15 + 2 unequal charges on the sphere S² with the Yukawa repulsion exp(−2r)/r

17 classical particles lie on the unit sphere in ℝ³: 15 of kind A with charge q = 1 and 2 of kind B with charge q = 10. A pair at chord distance r has the energy qq′ times exp(−2r)/r. Enclose the lowest total energy E₀.

Bounds are rounded outwards (lower ones down, upper ones up). Unless stated otherwise, gaps come from the printed bounds.

Write exp(−2r)/r as f(t), with t = x·y = 1 − r²/2. The zonal polynomials of S² are P₁ = t, P₂ = (3t² − 1)/2, P₃ = (5t³ − 3t)/2, P₄ = (35t⁴ − 30t² + 3)/8, … By the addition theorem, Σ_ij z_i z_j P_k(t_ij) ≥ 0 for any weights z.

First take z = q. Then any h = Σ c_k P_k ≤ f with c₁, c₂, … ≥ 0 gives E₀ ≥ [1225c₀ − 215h(1)]/2, as Σq = 35 and Σq² = 215. That is the Delsarte–Yudin problem for M = 245/43 ≈ 5.698 equal particles. If their low multipoles vanished, a particle's partners would have Σ t^j = M⟨t^j⟩ − 1, with the uniform average ⟨t^j⟩, that is −1, 0.8992, −1, … The best h of degree m touches f at the nodes t of their Gauss or Radau rule, with weights w, and proves 107.5 Σ w f. The table uses the unrounded t and w.
m | t (w) | f(t) | lower bound
1 | −0.213 (4.7) | 0.02849 | 14.3
2 | −1 (0.9), −0.027 (3.8) | 0.009158, 0.03969 | 17.1

A single h touches f at the same t for all pairs, whatever their charges. Instead give pairs of the kinds a and b their own h_ab = c_ab + Σ G_k[a, b] P_k ≤ f. If the matrices G_k are positive semidefinite, each multipole term T_k = ½ Σ_ij q_i q_j G_k[a_i, a_j] P_k(t_ij) is nonnegative, and E is a constant plus Σ_pairs qq′(f − h_ab) + Σ T_k. A certificate of degree 4, checked in interval arithmetic, is
h_AA = 0.11185 + 0.2294 P₁ + 0.2068 P₂ + 0.1377 P₃ + 0.0576 P₄
h_AB = 0.07299 + 0.1119 P₁ + 0.0621 P₂ + 0.0162 P₃ − 0.0029 P₄
h_BB = 0.04685 + 0.0546 P₁ + 0.0187 P₂ + 0.002 P₃ + 0.0002 P₄
The G_k pass an exact positivity test, with determinants 3.6×10⁻⁶, 1.1×10⁻⁵, 1.3×10⁻⁵, 3.1×10⁻⁶. The constant is qq′c_ab for each pair, less ½q² Σ_k G_k[a, a] for each particle:
E₀ ≥ 105 × 0.11185 + 300 × 0.07299 + 100 × 0.04685 − 7.5 × 0.6315 − 100 × 0.0755 = 26.04.

Semidefinite programs give the best certificates. The middle columns are the dual optimum's nearest shell with at least 0.05 partners, as t (partners), and are uncertified.
degree | A around A | A around B | B around B | lower bound | seconds
1 | 0.07 (14) | −0.184 (15) | −0.485 (1) | 15.8 | 0.08
2 | 0.394 (10.77) | 0.02 (11.96) | −0.482 (1) | 21.14 | 0.1
4 | 0.651 (6.14) | 0.163 (9.8) | −0.438 (0.74) | 26.08 | 0.2
5 | 0.7 (4.65) | 0.239 (9.12) | −0.838 (1) | 27.191 | 0.2
7 | 0.726 (3.91) | 0.289 (7.81) | −0.98 (1) | 27.696 | 0.3
12 | 0.727 (3.9) | 0.29 (7.78) | −0.918 (0.28) | 27.702 | 0.6
20 | 0.726 (3.9) | 0.291 (7.77) | −0.914 (0.26) | 27.703 | 1.1

The best of 800 numerical descents (point group C2v) has its nearest pairs in these ranges (up to four in a row).
pairs | t (partners) | energy of all such pairs
A around A | 0.77 to 0.67 (3.87), 0.3 to 0.15 (2.67), 0.07 to 0.004 (1.73), −0.38 (0.27) | 11.589
A around B | 0.32 to 0.31 (6), 0.16 (2), −0.25 (2), −0.35 (1) | 14.995
B around B | −0.76 (1) | 1.252
So 27.703 ≤ E₀ ≤ 27.836. Relative to the upper bound, the gap is 39% with a single h of degree 2, and with matrices 43% at degree 1, 24% at 2, 6.3% at 4, 2.3% at 5, 0.50% at 7, 0.48% at 12 and 0.48% at 20.

From unrounded values, the last gap comes from f − h on AA pairs (24%), f − h on AB pairs (22%), T₆ (14%), f − h on BB pairs (10%) and other terms, each no larger (30% in all). In the degree-20 certificate, the top eigenvectors of G₁, G₂, …, times the charges, weight a B 4.54, 2.75, 0.95, −0.54, −1.21, −1.17, 1.24 times as much as an A, against the charge ratio 10.